Error bounds on the dipole moment μ_z of [CH₂CHCHCHCHCHCH₂]⁻

C₇H₉⁻ is the planar all-trans zigzag CH₂–CH–CH–CH–CH–CH–CH₂, numbered 1 to 7 in that order. Its chain bonds lie in the yz plane at ±30° to +y, with the even atoms towards +z, and all its angles are 120°. Its bonds, and their symmetric copies, are C1–C2 = 1.38, C2–C3 = 1.43, C3–C4 = 1.41 and C–H = 1.09 Å. Ĥ is the Coulomb Hamiltonian of 8 π electrons (44 more are frozen) in 7 orbitals: π₁² π₂² π₃² π₄² of Hartree–Fock (RHF) in cc-pVDZ, and the 3 virtual π combinations closest to the STO-3G space. Its rounded integrals define a finite-basis problem, not the continuum one. Energies are in mEh, with totals counted from E(RHF) = −270.234 Eh. The Fock levels are π₁ −287 (23% on C4), π₂ −238 (23% each on C2 and C6), π₃ −152 (24% each on C1 and C7), π₄ −23 (30% each on C3 and C5), π₅ 383 (30% on C4), π₆ 509 (27% each on C2 and C6) and π₇ 594 (26% on C4). Percentages are uncertified weights of orbitals on atoms and, below, of vectors in excitations i → a of the RHF determinant (only the largest are listed).

ψ is the lowest of 254 ¹A₁ states (in C₂v), and A is the dipole moment μ_z, Σqz over all charges q, about the centre of nuclear charge (in D). Operators are projected on these states. Atomic orbitals are the valence STO-3G functions, projected on the active orbitals and Löwdin-orthogonalized. Enclose ⟨A⟩ in ψ from the means E, a and standard deviations σ, Δ of Ĥ, A in trial states φ: configuration interaction truncated by excitation rank. A sharp floor under the second level may be used. Bounds are rounded outwards. Widths are taken from the printed bounds; other table entries, intermediate steps and diagnostics use unrounded values.

As an exception, ratios quoted in the text come from the printed numbers. Bounds on sin θ and the margin after ± are rounded up, and the worst-case cos θ down.

The one-electron matrix of A has the rounded eigenvalues −2.07, −2, −1.89, 1.24, 1.28, 1.42, 1.53, and the frozen electrons add −0.22. Filling the unrounded ones from either end with 4 pairs gives A₋ = −9.7 ≤ A ≤ A₊ = 10.8. Shell by shell, RHF gives −0.222 (frozen electrons) − 2×0.228 (π₁) − 2×0.160 (π₂) + 2×0.055 (π₃) + 2×1.251 (π₄) ≈ 1.61. The determinant's Δ² = 2×1.79² (π₁ → π₇) + 2×1.70² (π₂ → π₆) + 2×1.54² (π₃ → π₅) + … ≈ 4.12², and its σ² = 219² is 10% π₂ π₃ → π₅ π₆, 8.8% π₁ π₃ → π₅ π₇ and 6.9% π₃² → π₅². The second ¹A₁ level (36% π₄ → π₆), rounded down, is β = 227. A verified Cholesky factorization of Ĥ − β plus a rank-one term proves that only ψ lies below it (this step needs the whole matrix, and is not timed below).

Write ψ = φ cos θ + χ sin θ, with χ ⊥ φ. Any admixture of levels above β adds to the spread of φ's energy, so (Temple, Eckart) tan θ ≤ σ/(β − E), which for CISD is 66.10/(227 + 56.4): at worst, sin θ = 0.2272 and cos θ = 0.9738. If B ⪰ 0 has mean b in φ, Cauchy–Schwarz gives ⟨B⟩ ≥ ⟨ψ|B|φ⟩²/b ≥ (b cos θ − Δ sin θ)²/b for a positive bracket (Weinhold). Here a = 1.23 and Δ = 3.688. For B = A + 9.7 the bracket is 10.93×0.9738 − 3.688×0.2272 = 9.81, so ⟨A⟩ ≥ −9.7 + 9.81²/10.93 ≈ −0.9. For B = 10.8 − A the bracket is 9.57×0.9738 − 3.688×0.2272 = 8.48, so ⟨A⟩ ≤ 10.8 − 8.48²/9.57 ≈ 3.3. Without Δ, the bound a ± (A₊ − A₋) sin θ = 1.23 ± 4.66 is 2.2 times as wide.

The same steps for each trial state, with the milliseconds taken to find it, give:
φ | dimension | ms | E | σ | a | Δ | sin θ ≤ | lower | upper
RHF | 1 | <0.1 | 0.0 | 219 | 1.61 | 4.12 | 0.694 | −7.3 | 9.3
CISD | 49 | 0.4 | −56.4 | 66.1 | 1.23 | 3.69 | 0.228 | −0.9 | 3.3
CISDT | 131 | 1 | −57.0 | 61.1 | 1.21 | 3.69 | 0.211 | −0.8 | 3.1
CISDTQ | 218 | 4 | −59.3 | 9.25 | 1.18 | 3.65 | 0.0323 | 0.93 | 1.43
CISDTQ5 | 248 | 4 | −59.3 | 7.28 | 1.18 | 3.65 | 0.0255 | 0.98 | 1.37

The RHF value, 1.613, is first excluded by CISDTQ, and CISDTQ5 proves that correlation in this space lowers ⟨A⟩ by 0.24 to 0.64 D. ⟨A⟩ is positive, as CISDTQ is the first to prove. The width at CISDTQ5 is 89% of 0.437, the distance from RHF's 1.613 to the uncertified true 1.176.

Diagonalization (uncertified) gives E₀ = −59.31 and ⟨A⟩ = 1.176, and locates the slack. For some of the trial states, the table compares the bound on sin θ that an exact E₀ would allow with the true value, and then shows what the error χ is made of and how much it changes ⟨A⟩:
φ | E − E₀ | Eckart's √((E − E₀)/(β − E₀)) | true sin θ | χ | unsigned cosine of χ and (A − a)φ | linear term, sin 2θ ⟨χ, Aφ⟩ | ⟨A⟩ − a
CISD | 2.9 | 0.11 | 0.047 | 64% quadruples | 0.16 | −0.054 | −0.058
CISDT | 2.3 | 0.090 | 0.040 | 90% quadruples | 0.097 | −0.028 | −0.032
CISDTQ | 0.035 | 0.012 | 0.0039 | 49% 6-fold excitations | 0.039 | −0.0011 | −0.0012
CISDTQ5 | 0.020 | 0.0084 | 0.0028 | 98% 6-fold excitations | 0.019 | −0.00039 | −0.00042

At CISDT, the bound on sin θ is 5.3 times the truth: it allows for an error only 286 above E₀, while the root-mean-square excitation is 1530. For CISDT, (A − a)φ is 93% singles and χ mainly quadruples, and taking the two as parallel overstates the linear term 10-fold.

With CISDTQ5's sin θ ≤ 0.0255, other observables are bounded too:
observable | range | RHF | a | Δ | lower | upper
electron repulsion, Σ1/r_ij over pairs of the 8 active electrons (in Eh) | [5.49, 8.49] | 5.82 | 5.745 | 0.246 | 5.732 | 5.760
π population of C6, the number of electrons in its atomic orbital, averaged over its C₂v images | [0, 2] | 0.898 | 0.939 | 0.437 | 0.916 | 0.962

Varying C2–C3, with new orbitals, CISDTQ5 gives:
C2–C3 | β − E | σ | sin θ ≤ | range | a | Δ | lower | upper
1.30 Å | 277 | 6.33 | 0.0229 | [−9.7, 10.7] | 1.18 | 3.66 | 1.00 | 1.35
1.43 Å | 286 | 7.28 | 0.0255 | [−9.7, 10.8] | 1.18 | 3.65 | 0.98 | 1.37
1.60 Å | 295 | 8.52 | 0.0290 | [−10.3, 10.8] | 1.21 | 3.63 | 0.99 | 1.43
1.70 Å | 296 | 9.20 | 0.0312 | [−10.8, 10.7] | 1.23 | 3.60 | 0.99 | 1.47